Where Temple's bound loses for ¹A₁g, ³Eu and ¹Eu in He₄H₂⁸⁺ (regular octahedron, R = 1.25 bohr)

Two electrons move in the continuum around fixed nuclei: He(1) and He(2) are the poles of a regular octahedron with every edge R, and He(3), H(1), He(4) and H(2) go round its equator, where R = 1.25. In atomic units Ĥ = h₁ + h₂ + 1/r₁₂, with h = −∇²/2 − 2/r_He(1) − 2/r_He(2) − 2/r_He(3) − 1/r_H(1) − 2/r_He(4) − 1/r_H(2). Energies omit the nuclear repulsion, 8·2/1.25 + 4·4/1.25 + 1/1.7678 + 2·4/1.7678 ≈ 30.691. The point group is D4h, with He(1) at (0, −0.88, 0) and H(1) at (0, 0, 0.88) and the others placed by symmetry. In each of the sectors ¹A₁g (totally symmetric), ³Eu (transforming like x) and ¹Eu, the levels are E₀ ≤ E₁ ≤ …, with each multiplet counted once. How is a trial function's residual spread over kinetic energy, and what does weighting it gain?

Bounds are rounded outwards (lower ones and ρ down, upper ones up), and gaps and percentages come from the printed numbers. Gaps, w and w·m are rounded up, and shares of ‖r‖² down.

Certified lower bounds on the levels of h include −9.213 (1a₁g), −7.511 (1eu), −6.067 (1b₁g), −5.132 (2a₁g) and −3.808 (2eu). Their sums bound the levels of Ĥ, as the repulsion is positive. Bazley's projection, 1/r₁₂ ≥ (Q r₁₂ Q)⁻¹ with Q spanned by the pairs of 31 orbitals, restores part of it:

sector | some low configurations without repulsion | Bazley's E₀ ≥ | Bazley's E₁ ≥
¹A₁g | (1a₁g)² −18.426, (1eu)² −15.022, 1a₁g 2a₁g −14.345 | −17.407 | −14.096
³Eu | 1a₁g 1eu −16.724, 1eu 1b₁g −13.578, 1a₁g 2eu −13.021 | −15.994 | −12.945
¹Eu | 1a₁g 1eu −16.724, 1eu 1b₁g −13.578, 1a₁g 2eu −13.021 | −15.651 | −12.661

For a normalized ψ of K symmetrized correlated Gaussians, λ = ⟨Ĥ⟩ is an upper bound and r = (Ĥ − λ)ψ is the residual. If λ < ρ ≤ E₁, then (Ĥ − E₀)(Ĥ − ρ) ≥ 0, which gives Temple's E₀ ≥ λ − ‖r‖²/(ρ − λ). Even with half its kinetic energy, h is certified to stay above −11.4. So with T the electrons' kinetic energy and any s > 0, Ĥ + c ≥ (T + s)/2 for c = 22.8 + s/2. Dividing the product by Ĥ + c discounts the residual's short wavelengths, and gives the weighted bound E₀ ≥ λ − μ(ρ + c)/(ρ − λ) for a certified μ ≥ 2⟨r|(T + s)⁻¹|r⟩. Both norms are rounded up far enough to cover the rounding of λ.

Both norms come from m(t) = ⟨r|exp(−tT)|r⟩, in which kinetic energies above about 1/t are damped: ‖r‖² = m(0), and μ must be at least 2∫exp(−st)m(t)dt over t > 0. That integrand is convex, so trapezoids overestimate it, and any μ ≥ Σ w·m will do. The weight w is exp(−st) times the lengths of the intervals beside t, with 2/s for the unbounded one. Each sector's first table has m for several bases, and that sum for the largest, all rounded up. Its second compares some smaller bases' gaps with their error, estimated by the height δ of their λ above the best one.

¹A₁g has ρ = −14.096, s = 5 and c = 25.3:

t | m, K = 4 | m, K = 16 | m, K = 64 | w | w·m
0 | 5.49 | 1.66 | 0.310 | 2.00×10⁻⁵ | 6.20×10⁻⁶
2×10⁻⁵ | not computed | not computed | 0.0366 | 0.000100 | 3.66×10⁻⁶
0.0001 | not computed | 0.545 | 0.0148 | 0.000480 | 7.11×10⁻⁶
0.0005 | 2.91 | 0.225 | 0.00480 | 0.00190 | 9.12×10⁻⁶
0.002 | 1.49 | 0.110 | 0.00172 | 0.00941 | 1.62×10⁻⁵
0.01 | 0.452 | 0.0306 | 0.000427 | 0.0457 | 1.96×10⁻⁵
0.05 | 0.112 | 0.00490 | 6.98×10⁻⁵ | 0.148 | 1.04×10⁻⁵
0.2 | 0.0118 | 0.000439 | 6.93×10⁻⁶ | 0.203 | 1.41×10⁻⁶

The sum is at most 7.37×10⁻⁵. With μ = 7.37×10⁻⁵ and λ = −17.360703 the gap is 7.37×10⁻⁵·11.204/3.264703 ≤ 0.000253, against Temple's 0.310/3.264703 ≤ 0.0950. So E₀ ∈ [−17.360956, −17.360703].

K | λ | δ | ‖r‖² | μ | Temple gap/δ | weighted gap/δ
1 | −17.095 | 0.266 | 10.1 | 0.459 | 13 | 6.4
2 | −17.280 | 0.0807 | 7.80 | 0.159 | 30 | 6.9
4 | −17.328 | 0.0327 | 5.49 | 0.0621 | 52 | 6.6
8 | −17.3522 | 0.00850 | 3.60 | 0.0194 | 130 | 7.9
16 | −17.3589 | 0.00180 | 1.66 | 0.00412 | 283 | 7.9

³Eu has ρ = −12.945, s = 5 and c = 25.3:

t | m, K = 8 | m, K = 32 | m, K = 128 | w | w·m
0 | 5.41 | 1.35 | 0.294 | 5.00×10⁻⁶ | 1.47×10⁻⁶
5×10⁻⁶ | not computed | not computed | 0.0445 | 2.00×10⁻⁵ | 8.90×10⁻⁷
2×10⁻⁵ | not computed | not computed | 0.0182 | 9.50×10⁻⁵ | 1.73×10⁻⁶
0.0001 | not computed | 0.248 | 0.00611 | 0.000480 | 2.94×10⁻⁶
0.0005 | 2.19 | 0.103 | 0.00200 | 0.00190 | 3.80×10⁻⁶
0.002 | 0.888 | 0.0415 | 0.000776 | 0.00941 | 7.31×10⁻⁶
0.01 | 0.248 | 0.00998 | 0.000192 | 0.0457 | 8.78×10⁻⁶
0.05 | 0.0580 | 0.00166 | 3.06×10⁻⁵ | 0.148 | 4.53×10⁻⁶
0.2 | 0.00765 | 0.000196 | 3.32×10⁻⁶ | 0.203 | 6.74×10⁻⁷

The sum is at most 3.22×10⁻⁵. With μ = 3.22×10⁻⁵ and λ = −15.975375 the gap is 3.22×10⁻⁵·12.355/3.030375 ≤ 0.000132, against Temple's 0.294/3.030375 ≤ 0.0971. So E₀ ∈ [−15.975507, −15.975375].

K | λ | δ | ‖r‖² | μ | Temple gap/δ | weighted gap/δ
2 | −15.809 | 0.166 | 10.2 | 0.267 | 21 | 6.9
4 | −15.924 | 0.0514 | 7.14 | 0.0974 | 47 | 7.9
8 | −15.957 | 0.0184 | 5.41 | 0.0369 | 98 | 8.2
16 | −15.9711 | 0.00428 | 3.13 | 0.00939 | 242 | 9.0
32 | −15.97475 | 0.000625 | 1.35 | 0.00159 | 713 | 10

¹Eu has ρ = −12.661, s = 5 and c = 25.3:

t | m, K = 8 | m, K = 32 | m, K = 128 | w | w·m
0 | 5.09 | 1.65 | 0.222 | 2.00×10⁻⁵ | 4.44×10⁻⁶
2×10⁻⁵ | not computed | not computed | 0.0223 | 0.000100 | 2.23×10⁻⁶
0.0001 | not computed | 0.396 | 0.00823 | 0.000480 | 3.96×10⁻⁶
0.0005 | 2.10 | 0.133 | 0.00280 | 0.00190 | 5.32×10⁻⁶
0.002 | 0.979 | 0.0542 | 0.00107 | 0.00941 | 1.01×10⁻⁵
0.01 | 0.378 | 0.0141 | 0.000332 | 0.0457 | 1.52×10⁻⁵
0.05 | 0.0930 | 0.00256 | 6.52×10⁻⁵ | 0.148 | 9.65×10⁻⁶
0.2 | 0.00966 | 0.000301 | 7.36×10⁻⁶ | 0.203 | 1.50×10⁻⁶

The sum is at most 5.24×10⁻⁵. With μ = 5.24×10⁻⁵ and λ = −15.557611 the gap is 5.24×10⁻⁵·12.639/2.896611 ≤ 0.000229, against Temple's 0.222/2.896611 ≤ 0.0767. So E₀ ∈ [−15.557840, −15.557611].

K | λ | δ | ‖r‖² | μ | Temple gap/δ | weighted gap/δ
2 | −15.359 | 0.199 | 10.1 | 0.307 | 19 | 7.2
4 | −15.493 | 0.0646 | 7.42 | 0.122 | 41 | 8.4
8 | −15.532 | 0.0256 | 5.09 | 0.0489 | 69 | 8.4
16 | −15.5519 | 0.00571 | 3.18 | 0.0126 | 193 | 9.6
32 | −15.55672 | 0.000891 | 1.65 | 0.00221 | 640 | 11

At most 2.72 m(t) of ‖r‖² can lie at kinetic energies T < 1/t, so the rest lies higher. That share is shown for the largest basis, using a lower bound on its ‖r‖². The table also gives the factors by which the error and the two norms fall as K grows, and the enclosure's width relative to the ionization energy (the ion's ground energy, from a separate trial function, less this level's upper bound: −9.212 + 17.360 = 8.148 for ¹A₁g, −9.212 + 15.975 = 6.763 for ³Eu, −9.212 + 15.557 = 6.345 for ¹Eu).

sector | share of ‖r‖² | K | δ falls by | μ by | ‖r‖² by | width | seconds for the largest basis
¹A₁g | 1 − 2.72·0.0148/0.309 ≥ 86% at T > 10000 | 4 → 16 | 18 | 15 | 3.3 | 0.0031% | 52
³Eu | 1 − 2.72·0.0182/0.293 ≥ 83% at T > 50000 | 8 → 32 | 29 | 23 | 4.0 | 0.0020% | 110
¹Eu | 1 − 2.72·0.0223/0.220 ≥ 72% at T > 50000 | 8 → 32 | 29 | 22 | 3.1 | 0.0036% | 93